At which order in the interaction does each density-matrix bound fail? Singlet H₃SiB, (4e, 5o)

The model geometry, chosen for the singlet, is C3v, with these bond lengths in Å: B–Si 2.13; each Si–H 1.50. Angle: H1–Si–H2 109°. H is the Coulomb Hamiltonian of 4 electrons in the 5 active orbitals of a ¹A′ CASSCF/def2-SVP solution, with 9 inner orbitals (7 a′, 2 a″) kept full. The orbitals listed are the canonical Hartree–Fock orbitals of this H. This finite model is defined by its integrals in double precision, and its lower bounds say nothing about the continuum.

Orbitals (Cs labels; main atomic weights):
1 (a′): σ(B–Si); B 2s 59%, Si 3p 27%
2 (a′): on B; B 2p 57%, B 2s 28%
3 (a′), 4 (a″): B 2p
5 (a′): σ*(B–Si); B 2p 33%, Si 3p 30%, Si 3s 18%

The determinant Φ with occupations |22000⟩ lies at −315.0905 hartree. E is H's lowest singlet eigenvalue, in millihartree (mEh) from there, and −E will be called the correlation energy. Now let F be Φ's Fock operator and H(λ) = F + λ(H − F), with integrals again in double precision. E(λ) is its lowest singlet eigenvalue minus ⟨Φ|H(λ)|Φ⟩. How do the lower bounds on E(λ)/λ² depend on λ?

Energy bounds are rounded outwards (lower ones down, upper ones up). The gaps and percentages that follow come from the printed numbers, and are rounded up where marked ≤.

⟨H⟩ is linear in the one- and two-electron density matrices (the moments), so its minimum under conditions that every state obeys is a lower bound, here certified in interval arithmetic. The minimizing moments are called the optimum. With annihilators a, occupations n = a†a and their total N, ⟨B†B⟩ ≥ 0 for any linear combination B of monomials aa (D), a†a† (Q) or a†a (G). For aaa (T1) or a†aa (T2), the three-electron terms cancel in ⟨B†B + BB†⟩ ≥ 0. The moments are spin-invariant, and obey the sum rules ⟨X(N − 4)⟩ = ⟨XS_z⟩ = 0 for X = 1 or a†a.

The orbital energies are −579, −321, 148, 148, 441 mEh. As λ → 0, E/λ² tends to the MP2 energy. In it, moving electrons i,j → a,b gives −c(x² + y² − xy)/Δ, with the repulsion integrals x = (i,a|j,b) and y = (i,b|j,a), the rise Δ in orbital energies, and c = 1, 2 or 4 orderings of the indices. The largest terms are:
1,1 → 5,5: (1,5|1,5) = 85, so −85²/2040 = −3.5
1,2 → 3,3: (1,3|2,3) = −44, so −2×44²/1196 = −3.2
1,2 → 4,4: (1,4|2,4) = −44, so −2×44²/1196 = −3.2
2,2 → 3,3: (2,3|2,3) = 55, so −55²/938 = −3.2
2,2 → 4,4: (2,4|2,4) = 55, so −55²/938 = −3.2
1,2 → 5,5: (1,5|2,5) = 46, so −2×46²/1782 = −2.4
1,1 → 3,3: (1,3|1,3) = 58, so −58²/1454 = −2.3
From unrounded integrals, all terms add up to −25.65 (uncertified).

Bounds on E/λ², from above by the numerically exact full-CI state Ψ, with each gap as a share of that correlation energy. Pauli caps each spin orbital at one electron, and – was not solved. At λ = 2, the lowest state is no longer one that resembles Φ.
λ | weight of Φ | upper | D+Pauli | DQ | DG | DQG | DQG+T1 | DQG+T1+T2
1/32 | 0.99998 | −26.0598 | −11801 (45184%) | −36.58 (40%) | −26.791 (2.8%) | −26.1752 (0.44%) | −26.0600 (≤ 0.00077%) | –
1/16 | 0.99992 | −26.4864 | −5921 (22255%) | −37.04 (40%) | −27.240 (2.8%) | −26.6100 (0.47%) | −26.4868 (0.0015%) | –
1/8 | 0.9996 | −27.3839 | −2980 (10782%) | −38.00 (39%) | −28.185 (2.9%) | −27.5334 (0.55%) | −27.3851 (0.0044%) | −27.3840 (≤ 0.00037%)
1/4 | 0.9983 | −29.3787 | −1511 (5043%) | −40.09 (36%) | −30.294 (3.1%) | −29.608 (0.78%) | −29.3849 (0.021%) | −29.3788 (≤ 0.00035%)
1/2 | 0.9907 | −34.4063 | −776 (2155%) | −45.21 (31%) | −35.670 (3.7%) | −34.929 (1.5%) | −34.4511 (0.13%) | −34.4064 (≤ 0.00030%)
1 | 0.912 | −52.0474 | −412 (692%) | −71.04 (36%) | −55.45 (6.5%) | −53.964 (3.7%) | −52.598 (1.1%) | −52.0476 (≤ 0.00039%)
2 | 0.000 | −143.864 | −263.7 (83%) | −230.9 (60%) | −163.33 (14%) | −161.89 (13%) | −153.64 (6.8%) | −145.512 (1.1%)
−1/2 | 0.9969 | −20.4845 | −492 (2302%) | −31.58 (54%) | −20.983 (2.4%) | −20.6313 (0.72%) | −20.4919 (0.036%) | −20.4847 (≤ 0.00098%)
−1 | 0.991 | −17.0787 | −268 (1469%) | −28.22 (65%) | −17.510 (2.5%) | −17.2732 (1.1%) | −17.0958 (0.10%) | −17.0788 (≤ 0.00059%)
seconds at λ = 1 | – | – | 0.01 | 0.01 | 0.02 | 0.03 | 0.04 | 0.2

If a gap in E goes as λᵖ, then doubling λ multiplies the gap in E/λ² by 2ᵖ⁻².
conditions | λ | p
D+Pauli | 1/32 to 1/16 | 2 + log₂(5894.5136/11774.9402) = 1.0
DQ | 1/32 to 1/16 | 2 + log₂(10.5536/10.5202) = 2.0
DG | 1/32 to 1/16 | 2 + log₂(0.7536/0.7312) = 2.0
DQG | 1/32 to 1/16 | 2 + log₂(0.1236/0.1154) = 2.1
DQG+T1 | 1/4 to 1/2 | 2 + log₂(0.0448/0.0062) = 4.9
To judge by these couplings: D+Pauli fails already at first order; DQ, DG and DQG get the second-order (MP2) term wrong; DQG+T1 has an error that falls much faster than λ²; DQG+T1+T2 is too tight to measure.

An eigenvalue is the least value of a condition's mean square over B with coefficients of norm 1. These are uncertified, like the moments below (– if above −10⁻⁵).
λ | 1/8 | 1/4 | 1/2 | 1 | 2 | −1/2 | −1
G at the DQ optimum | −0.00021 | −0.00095 | −0.0043 | −0.043 | −0.40 | −0.0035 | −0.012
T1 at the DQG optimum | −0.00001 | −0.00007 | −0.00058 | −0.0039 | −0.093 | −0.00024 | −0.0010
T2 at the DQG optimum | −0.00003 | −0.00015 | −0.0011 | −0.0087 | −0.10 | −0.00041 | −0.0016

At λ = 1/4, the DQ optimum violates G, for example on orbitals 1 [σ(B–Si)] and 2 [on B]. Take B₁ = a†₂↑a₁↓ and B₂ = a†₁↑a₂↓.
rounded mean of | Ψ | DQ
B₁†B₁ = n₁↓(1−n₂↑) = n₁↓ − n₁↓n₂↑ | 0.0007 | 0.0010
B₂†B₂ = (1−n₁↑)n₂↓ = n₂↓ − n₁↑n₂↓ | 0.0004 | 0.0004
B₁†B₂ = a†₁↓a₂↑a†₁↑a₂↓ = −a†₁↑a†₁↓a₂↓a₂↑ | −0.0005 | −0.0012
In the last column the cross term's size exceeds the Cauchy–Schwarz limit √(0.0010×0.0004) = 0.0006. For B = B₁ + B₂, ⟨B†B⟩ = 0.0010 + 0.0004 − 2×0.0012 = −0.0010, against 0.0001 in Ψ.

At λ = 1/4, the DQG optimum violates T1, for example on orbitals 1 [σ(B–Si)], 2 [on B] and 5 [σ*(B–Si)]. Take B₁ = a₅↑a₁↓a₁↑ and B₂ = a₅↑a₂↑a₁↓ (braces are anticommutators).
rounded mean of | Ψ | DQG
{B₁†, B₁} = n₁↑n₁↓n₅↑ + (1−n₁↑)(1−n₁↓)(1−n₅↑) = 1 − n₁↑ − n₁↓ − n₅↑ + n₁↑n₁↓ + n₁↑n₅↑ + n₁↓n₅↑ | 0.000347 | 0.000279
{B₂†, B₂} = n₁↓n₂↑n₅↑ + (1−n₁↓)(1−n₂↑)(1−n₅↑) | 0.000291 | 0.000204
{B₁†, B₂} = −[n₁↓n₅↑ − (1−n₁↓)(1−n₅↑)]a†₁↑a₂↑ = (1 − n₁↓ − n₅↑)a†₁↑a₂↑ | 0.000315 | 0.000263
In the last column the cross term's size exceeds the Cauchy–Schwarz limit √(0.000279×0.000204) = 0.000239. For B = B₁ − B₂, ⟨B†B + BB†⟩ = 0.000279 + 0.000204 − 2×0.000263 = −0.000043, against 0.000008 in Ψ.

At λ = 2, the DQ optimum violates G, for example on orbitals 1 [σ(B–Si)] and 2 [on B]. Take B₁ = a†₁↑a₁↓ and B₂ = a†₁↑a₂↓.
rounded mean of | Ψ | DQ
B₁†B₁ = (1−n₁↑)n₁↓ = n₁↓ − n₁↑n₁↓ | 0.224 | 0.181
B₂†B₂ = (1−n₁↑)n₂↓ = n₂↓ − n₁↑n₂↓ | 0.119 | 0.080
B₁†B₂ = (1 − n₁↑)a†₁↓a₂↓ | 0.115 | 0.201
In the last column the cross term's size exceeds the Cauchy–Schwarz limit √(0.181×0.080) = 0.120. For B = B₁ − B₂, ⟨B†B⟩ = 0.181 + 0.080 − 2×0.201 = −0.141, against 0.113 in Ψ.

At λ = 2, the DQG optimum violates T1, for example on orbitals 1 [σ(B–Si)], 2 [on B] and 3, 4 [B 2p]. Take B₁ = a₄↑a₃↑a₂↓ and B₂ = a₄↑a₃↑a₁↓.
rounded mean of | Ψ | DQG
{B₁†, B₁} = n₂↓n₃↑n₄↑ + (1−n₂↓)(1−n₃↑)(1−n₄↑) = 1 − n₂↓ − n₃↑ − n₄↑ + n₂↓n₃↑ + n₂↓n₄↑ + n₃↑n₄↑ | 0.229 | 0.133
{B₂†, B₂} = n₁↓n₃↑n₄↑ + (1−n₁↓)(1−n₃↑)(1−n₄↑) | 0.223 | 0.124
{B₁†, B₂} = [n₃↑n₄↑ − (1−n₃↑)(1−n₄↑)]a†₂↓a₁↓ = −(1 − n₃↑ − n₄↑)a†₂↓a₁↓ | 0.190 | 0.169
In the last column the cross term's size exceeds the Cauchy–Schwarz limit √(0.133×0.124) = 0.128. For B = B₁ − B₂, ⟨B†B + BB†⟩ = 0.133 + 0.124 − 2×0.169 = −0.081, against 0.072 in Ψ.

At λ = −1, the DG optimum violates Q, for example on orbitals 1 [σ(B–Si)], 3, 4 [B 2p] and 5 [σ*(B–Si)]. Take B₁ = a†₅↑a†₅↓, B₂ = a†₃↑a†₃↓, B₃ = a†₄↑a†₄↓ and B₄ = a†₁↑a†₁↓.
rounded mean of | Ψ | DG
B₁†B₁ = (1−n₅↑)(1−n₅↓) = 1 − n₅↑ − n₅↓ + n₅↑n₅↓ | 0.99763 | 0.99738
B₂†B₂ = (1−n₃↑)(1−n₃↓) = 1 − n₃↑ − n₃↓ + n₃↑n₃↓ | 0.99691 | 0.99685
B₃†B₃ = (1−n₄↑)(1−n₄↓) = 1 − n₄↑ − n₄↓ + n₄↑n₄↓ | 0.99691 | 0.99685
B₄†B₄ = (1−n₁↑)(1−n₁↓) = 1 − n₁↑ − n₁↓ + n₁↑n₁↓ | 0.00259 | 0.00294
B₁†B₂ = a₅↓a₅↑a†₃↑a†₃↓ = a†₃↑a†₃↓a₅↓a₅↑ | 0.00111 | 0.00133
B₁†B₃ = a₅↓a₅↑a†₄↑a†₄↓ = a†₄↑a†₄↓a₅↓a₅↑ | 0.00111 | 0.00133
B₁†B₄ = a₅↓a₅↑a†₁↑a†₁↓ = a†₁↑a†₁↓a₅↓a₅↑ | 0.03112 | 0.03454
B₂†B₃ = a₃↓a₃↑a†₄↑a†₄↓ = a†₄↑a†₄↓a₃↓a₃↑ | 0.00309 | 0.00315
B₂†B₄ = a₃↓a₃↑a†₁↑a†₁↓ = a†₁↑a†₁↓a₃↓a₃↑ | 0.02833 | 0.03057
B₃†B₄ = a₄↓a₄↑a†₁↑a†₁↓ = a†₁↑a†₁↓a₄↓a₄↑ | 0.02833 | 0.03057
For B = B₁ + B₂ + B₃ − 29B₄, the last column gives ⟨B†B⟩ = 0.99738 + 0.99685 + 0.99685 + 841×0.00294 + 2×0.00133 + 2×0.00133 − 58×0.03454 + 2×0.00315 − 58×0.03057 − 58×0.03057 = −0.07420, against 0.08902 in Ψ.

The DQ gap is 5.6 times the DG gap with repulsion (λ = 1), and 26 times it with attraction (λ = −1).